45 particles with the Coulomb repulsion 1/r in a periodic 2D cell

45 identical classical particles lie in a periodic cell of area 45, which is a rhombus with cos γ = 1/4. They and their images interact by v(r) = 1/r, in a uniform neutralizing background. Enclose e₀, the least value of the energy per particle e.

Bounds, including those on the frustration, are rounded outwards (lower ones down, upper ones up) after allowing for numerical error, which can move even a round value. Gaps come from the printed bounds.

The edges are 6.817, 6.817, and the wave exp(2πik·x) with indices (n₁ n₂) has k² = q/87.142, where q = 2n₁² + 2n₂² − n₁n₂. Take Ewald's split v = s + w with s = erfc(√π r)/r, and let a hat denote the Fourier transform. Then e = b + ½ Σ s(r) + ½ Σ m ŵ(k). The first sum is over a particle's partners and images, averaged over particles, and the second over k ≠ 0, with m = |Σ exp(2πik·x)|²/2025. The constant is b = [−ŝ(0) − w(0)]/2 = −2. Both sums are nonnegative, so e₀ ≥ −2.0001.

A Bravais lattice fits if its reciprocal basis has integer indices with determinant ±45. The best found are:
basis | q | first three r (partners) | ½ Σ s | ½ Σ m ŵ | e, at most
(1 7) (7 4) | 93, 102 | 1.033 (2), 1.082 (2), 1.113 (2) | 0.02022 | 0.02022 | −1.95956
(2 7) (7 2) | 92, 92 | 1.028 (4), 1.198 (2), 1.67 (2) | 0.02174 | 0.02174 | −1.95652
(3 −5) (6 5) | 83, 92 | 0.976 (2), 1.028 (2), 1.363 (2) | 0.02515 | 0.02515 | −1.9497
(1 −6) (7 3) | 80, 95 | 0.958 (2), 1.044 (2), 1.397 (2) | 0.0261 | 0.0261 | −1.9478
None of 304 numerical descents beats the first.

Following Delsarte and Yudin, move a function g(x) = Σ g_k cos(2πk·x)/45 from the first sum to the second. Both stay nonnegative if g lies below s summed over images and g_k ≥ −ŵ(k), and the bound rises by [g₀ − g(0)]/2. Linear programs find g, and Taylor bounds on boxes prove the inequality. Gaps are relative to the 0.0404 between b and the upper bound. Unused waves have g_k = 0, so their ½ Σ m ŵ is dropped, which is listed for the best trial on the same scale. The relaxed (dual) optimum can give an unused wave an impossible m ≤ −0.002, and the first with k² < 5.5 is named.
q up to | waves | lower bound | gap | dropped | violated | seconds
27 | 42 | −1.9972 | 93% | 50% | m(4 1) = −0.56 | 0.2
57 | 94 | −1.9842 | 61% | 50% | m(4 −3) = −0.30 | 0.3
95 | 158 | −1.9807 | 52% | 27% | m(7 −2) = −0.027 | 0.4
192 | 320 | −1.96058 | 2.5% | under 0.1% | m(9 7) = −0.19 | 1.0 (second of two passes)
288 | 476 | −1.96011 | 1.4% | under 0.1% | m(11 −3) = −0.047 | 2.7
437 | 718 | −1.96006 | 1.2% | under 0.1% | m(15 0) = −0.031 | 4.8
So −1.96006 ≤ e₀ ≤ −1.95956.

Some waves of the best certificate, with m averaged over those related by symmetry (uncertified; 0 means zero within the solvers' tolerance):
indices | number | q | k | ŵ | ŵ + g_k | m, relaxed | m, trial
(1 0) | 4 | 2 | 0.151 | 4.65 | 4.69 | 0 | 0
(1 1) | 2 | 3 | 0.186 | 3.46 | 3.49 | 0 | 0
(1 −1) | 2 | 5 | 0.240 | 2.29 | 2.32 | 0 | 0
(5 5) | 2 | 75 | 0.928 | 0.0216 | 0.00567 | 0 | 0
(4 −4) | 2 | 80 | 0.958 | 0.0170 | 0.0032 | 0 | 0
(6 −1) | 4 | 80 | 0.958 | 0.0170 | 0.0027 | 0 | 0
(6 4) | 4 | 80 | 0.958 | 0.0170 | 0.0030 | 0 | 0
(5 −3) | 4 | 83 | 0.976 | 0.0148 | 0.0020 | 0 | 0
(6 −2) | 4 | 92 | 1.027 | 0.00974 | 0 | 0.059 | 0
(6 5) | 4 | 92 | 1.027 | 0.00974 | 0 | 0.044 | 0
(7 2) | 4 | 92 | 1.027 | 0.00974 | 0 | 0.089 | 0
(7 1) | 4 | 93 | 1.033 | 0.00930 | 0 | 0.035 | 0.50
(7 3) | 4 | 95 | 1.044 | 0.00849 | 0 | 0.087 | 0
(7 0) | 4 | 98 | 1.060 | 0.00741 | 0 | 0.27 | 0
(5 −4) | 4 | 102 | 1.082 | 0.00618 | 0 | 0.20 | 0
(7 4) | 4 | 102 | 1.082 | 0.00618 | 0 | 0.28 | 0.50
(7 −1) | 4 | 107 | 1.108 | 0.00494 | 0 | 0.21 | 0
(6 −3) | 4 | 108 | 1.113 | 0.00473 | 0 | 0.087 | 0.50
(6 6) | 2 | 108 | 1.113 | 0.00473 | 0 | 0.25 | 0
(7 5) | 4 | 113 | 1.139 | 0.00379 | 0 | 0.015 | 0
(10 −5) | 4 | 300 | 1.855 | 1.78×10⁻⁶ | 1.5×10⁻⁵ | 0 | 0.50
Over all waves, and from unrounded values, the trial's ½ Σ (ŵ + g_k) m is 3% of the gap, with 3% from (10 −5), and its pairs' s − g is the rest.

The infinite triangular crystal has e = −1.960516. This cell provably frustrates it, by between 0.00045 and 0.00096 per particle.